A wire network of seven cells at flux 1/6 per square

1 2 3 ·
1 4 5 6
1 1 5 7

Equal digits mark the unit squares of one cell, and thin wires follow the cells' outlines. With f = 1/6 flux quanta per square, bound the lowest eigenvalue λ of (−i d/ds − a)², where a is the vector potential along a wire and junctions are Kirchhoff. In a superconductor, λ sets the Little–Parks shift of Tc.

Bounds are rounded outwards (lower ones down, upper ones up). Percentages come from the printed bounds.

From the picture's lower left corner, the junctions are at A(1, 3), B(2, 3), C(1, 2), D(2, 2), E(3, 2), F(2, 1), G(3, 1), H(4, 1), I(2, 0), J(3, 0). A ring of length P whose flux is δ from an integer costs at least (2πδ/P)². Share out each wire's kinetic energy among rings:

cells enclosed | wires | P | flux | level | share | share×level ≥
1 | AC AI CF FI | 10 | 2/3 | π²/225 | 1/2 | 0.0219
2 | AB AC BD CD | 4 | 1/6 | π²/144 | 1/2 | 0.0342
3 | BD BE DE | 4 | 1/6 | π²/144 | 1/2 | 0.0342
4 | CD CF DF | 4 | 1/6 | π²/144 | 1/2 | 0.0342
6 | EG EH GH | 4 | 1/6 | π²/144 | 1/2 | 0.0342
7 | GH GJ HJ | 4 | 1/6 | π²/144 | 1/2 | 0.0342
5, 6, 7 | DE DF EH FI HJ IJ | 8 | 2/3 | π²/144 | 1/2 | 0.0342
1, 2, 3, 4, 5 | AB AI BE EG GJ IJ | 12 | 3/2 | π²/144 | 1/2 | 0.0342

No wire's shares may exceed 1 in all, and each wire collects share×level from every ring through it. The phase θ is for later.

wire | cells beside it | ℓ | θ = 2πf∫x dy | share used | cost per probability
AB | 2 | 1 | 0 | 1 | 0.0342 + 0.0342 = 0.0684
AC | 1, 2 | 1 | −π/3 | 1 | 0.0219 + 0.0342 = 0.0561
AI | 1 | 6 | 0 | 1 | 0.0219 + 0.0342 = 0.0561
BD | 2, 3 | 1 | −2π/3 | 1 | 0.0342 + 0.0342 = 0.0684
BE | 3 | 2 | −π | 1 | 0.0342 + 0.0342 = 0.0684
CD | 2, 4 | 1 | 0 | 1 | 0.0342 + 0.0342 = 0.0684
CF | 1, 4 | 2 | −π/3 | 1 | 0.0219 + 0.0342 = 0.0561
DE | 3, 5 | 1 | 0 | 1 | 0.0342 + 0.0342 = 0.0684
DF | 4, 5 | 1 | −2π/3 | 1 | 0.0342 + 0.0342 = 0.0684
EG | 5, 6 | 1 | −π | 1 | 0.0342 + 0.0342 = 0.0684
EH | 6 | 2 | −4π/3 | 1 | 0.0342 + 0.0342 = 0.0684
FI | 1, 5 | 1 | −2π/3 | 1 | 0.0219 + 0.0342 = 0.0561
GH | 6, 7 | 1 | 0 | 1 | 0.0342 + 0.0342 = 0.0684
GJ | 5, 7 | 1 | −π | 1 | 0.0342 + 0.0342 = 0.0684
HJ | 7 | 2 | −4π/3 | 1 | 0.0342 + 0.0342 = 0.0684
IJ | 5 | 1 | 0 | 1 | 0.0342 + 0.0342 = 0.0684

The cheapest wire bounds the whole, so λ ≥ 0.0561, set by AC, AI, CF and FI. From above, London's trial state has constant modulus. If its phase winds (1, 0, 0, 0, 1, 0, 0) times around the cells, its loop currents 2πj obey Kirchhoff's equations, with lengths as resistances and winding − flux as the source:

10j₁ − j₂ − 2j₄ − j₅ = 1 − 2/3
−j₁ + 4j₂ − j₃ − j₄ = −1/6
−j₂ + 4j₃ − j₅ = −1/6
−2j₁ − j₂ + 4j₄ − j₅ = −1/6
−j₁ − j₃ − j₄ + 6j₅ − j₆ − j₇ = 1 − 1/3
−j₅ + 4j₆ − j₇ = −1/6
−j₅ − j₆ + 4j₇ = −1/6

Thus j ≈ (0.0388, −0.0397, −0.0252, −0.0058, 0.1056, −0.0203, −0.0203), and Σj×(right side) ≈ 0.1019. Times 4π², over the total length 25, this gives λ ≤ 0.1610. The windings (1, 0, 0, 0, 0, 0, 0) give the next-lowest value, 0.1855.

Solving on each wire gives an exact count. The levels below k² number Σ⌊kℓ/π⌋ plus the negative pivots of the Hermitian matrix with diagonal Σ cot kℓ and off-diagonals −Σexp(iθ)/sin kℓ.

Here every kℓ is below π, so only the pivots count.

k | pivots, A to J | count
0.337 | 5.22, 5.21, 4.62, 6.79, 5.77, 3.98, 6.76, 2.94, 0.891, 0.0060 | 0
0.3371 | 5.22, 5.21, 4.62, 6.79, 5.76, 3.98, 6.76, 2.94, 0.884, −0.013 | 1

The count gives 0.113569 ≤ λ ≤ 0.113637. The rings reach 49% of that upper bound, and London's exceeds it by 42%.

The three methods at this and other fields:

flux f | rings' bound, best shares | λ | London's bound | windings
1/20 | 0.0195 | 0.0355 to 0.0356 | 0.0373 | (0, 0, 0, 0, 0, 0, 0)
1/10 | 0.0445 | 0.0857 to 0.0858 | 0.0936 | (1, 0, 0, 0, 0, 0, 0)
1/6 | 0.0587 | 0.113569 to 0.113637 | 0.161 | (1, 0, 0, 0, 1, 0, 0)
1/5 | 0.0438 | 0.107 to 0.108 | 0.151 | (1, 0, 0, 0, 1, 0, 0)
3/10 | 0.0749 | 0.141 to 0.142 | 0.299 | (2, 0, 0, 0, 1, 0, 0)
2/5 | 0.0556 | 0.151 to 0.152 | 0.400 | (2, 1, 0, 0, 1, 0, 0)
1/2 | 0.0869 | 0.138 to 0.139 | 0.409 | (2, 0, 1, 1, 1, 0, 1)